Positive kernels for the spin-½ chain with Heisenberg couplings 1/r⁶ and short-range Ising bonds

Each site n ∈ ℤ has a spin Sₙ of length ½ (ħ = 1), and

H = Σₙ Σᵣ J(r) Sₙ·Sₙ₊ᵣ + Σₙ [−0.5 SᶻₙSᶻₙ₊₁],

with J(r) = 1/r⁶ for every r ≥ 1. Bound the ground-state energy per site, e, with no cut-off on the range.

Bounds are rounded outwards (lower ones down, upper ones up), and each term of a lower bound, such as the self-energy, is rounded down. Gaps and percentages come from the printed numbers.

For a block of ℓ adjacent spins with total spin T, let Q(ℓ) = T² ≥ 0. Summed over positions, it holds each pair at distance r < ℓ with weight 2(ℓ − r), and each Sₙ² with weight ℓ. Since J = 1, 1/64, 1/729, 1/4096, 1/15625, 1/46656, … is convex, the numbers a(ℓ) = [J(ℓ − 1) − 2J(ℓ) + J(ℓ + 1)]/2 are positive: a(4) ≈ 0.000474, a(5) ≈ 0.0000688, a(6) ≈ 0.0000148, a(7) ≈ 4.12×10⁻⁶, …. Per site, the sum of a(ℓ)Q(ℓ) over ℓ ≥ 4 is ½G(0) Sₙ² + Σᵣ G(r) Sₙ·Sₙ₊ᵣ, where G equals J for r ≥ 3 and continues inwards along a straight line, G(2) = 7463/2985984, G(1) = 1805/497664 and G(0) = 14197/2985984. G is called a positive kernel because this operator is nonnegative. Odd blocks have half-integer spin and Q ≥ 3/4, but the 0.00006 or so that this adds is left out here.

Taking that operator out of H leaves J − G = 495859/497664 at r = 1 and 39193/2985984 at r = 2, the short-range terms, and the self-energy −(14197/5971968) Sₙ² = −14197/7962624. Apart from that constant, this is the sum of the translates of

K = (495859/995328) (S₁·S₂ + S₂·S₃) + (39193/2985984) S₁·S₃ − (1/4) (Sᶻ₁Sᶻ₂ + Sᶻ₂Sᶻ₃),

and so at least K's lowest level per site. The sectors of K begin at −0.4165 for total Sᶻ = ±½ (3 states) and 0.127 for ±3/2 (1). So e ≥ −0.4165 − 0.0018 = −0.4183.

A matrix-product state of bond dimension 24, with blocks of over 49 spins bounded piecewise by Cauchy–Schwarz, gives e ≤ −0.372. It has ⟨Q(4)⟩ = 0.81, ⟨Q(5)⟩ = 0.97, ⟨Q(6)⟩ = 0.92, ⟨Q(7)⟩ = 1.05 and ⟨Q(12)⟩ = 1.17. Its Σ a(ℓ)[⟨Q(ℓ)⟩ − min Q(ℓ)] over 4 ≤ ℓ ≤ 49 is 0.00041, which is 0.9% of the gap from −0.372 down to −0.4183.

Using only blocks with ℓ ≥ 6 gives G(0), …, G(4) ≈ 0.000277, 0.000234, 0.000192, 0.000149, 0.000107, so J − G ≈ 0.9998, 0.0154, 0.0012, 0.0001. Sharing each remaining term unevenly among its copies on five spins gives

K = 0.15 S₁·S₂ + 0.3499 S₂·S₃ + 0.3499 S₃·S₄ + 0.15 S₄·S₅ + 0.0154 S₂·S₄ + 0.0006 S₁·S₄ + 0.0006 S₂·S₅ + 0.0001 S₁·S₅ − 0.1 Sᶻ₁Sᶻ₂ − 0.15 Sᶻ₂Sᶻ₃ − 0.15 Sᶻ₃Sᶻ₄ − 0.1 Sᶻ₄Sᶻ₅.

The sectors of K begin at −0.39253 for total Sᶻ = ±½, −0.290 for ±3/2 and 1033/8000 ≈ 0.129 for ±5/2. So e ≥ −0.3926 − 0.0002 (self-energy) − 0.0001 (rounding of the couplings) = −0.3929, leaving out the odd blocks' gain of about 4×10⁻⁶.

Below, couplings that fit in a cluster are bounded by minimizing over density matrices with equal left and right marginals. The longer ones are each set to their least value, −0.75 J(r), or absorbed in a kernel that equals J at those distances. It is the straight line, or an optimized one that may hold any squares of weighted sums of 25 adjacent spins and reweight the odd blocks. A gap is the distance to −0.372 as a fraction of |e| ≈ 0.372.

spins | ΣJ beyond the cluster | bond by bond | gap | straight line | gap | optimized | gap | its time
3 | 0.0017 | −0.419 | 13% | −0.4182 | 12% | −0.4182 | 12% | 0.07 s
4 | 0.00035 | −0.419 | 13% | −0.4182 | 12% | −0.4182 | 12% | 0.1 s
5 | 0.00010 | −0.392 | 5.4% | −0.392 | 5.4% | −0.392 | 5.4% | 0.1 s
6 | 0.000038 | −0.392 | 5.4% | −0.392 | 5.4% | −0.392 | 5.4% | 0.2 s
7 | 0.000017 | −0.38301 | 3.0% | −0.383 | 3.0% | −0.383 | 3.0% | 0.3 s
8 | 8.2×10⁻⁶ | −0.38301 | 3.0% | −0.383 | 3.0% | −0.383 | 3.0% | 2 s

Altogether −0.383 ≤ e ≤ −0.372. The lower bound comes from the table's optimized entry for eight spins, by a separate certificate that is not printed. On eight spins the treatment of the far bonds hardly matters. The kernels there, and the uncertified means of Sₙ·Sₙ₊ᵣ, are:

r | J | straight-line G | optimized G | mean with the optimized G | in the trial state
0 | – | 0.0000193 | 0.0000224 | – | –
1 | 1.0 | 0.0000173 | 0.0000198 | −0.451 | −0.438
2 | 0.016 | 0.0000154 | 0.0000181 | 0.199 | 0.186
3 | 0.0014 | 0.0000135 | 0.0000157 | −0.193 | −0.157
4 | 0.00024 | 0.0000115 | 0.0000134 | 0.156 | 0.114
5 | 0.000064 | 0.0000096 | 0.0000111 | −0.193 | −0.103
6 | 0.000021 | 0.0000077 | 0.0000086 | 0.199 | 0.085
7 | 8.5×10⁻⁶ | 0.0000057 | 0.0000064 | −0.451 | −0.079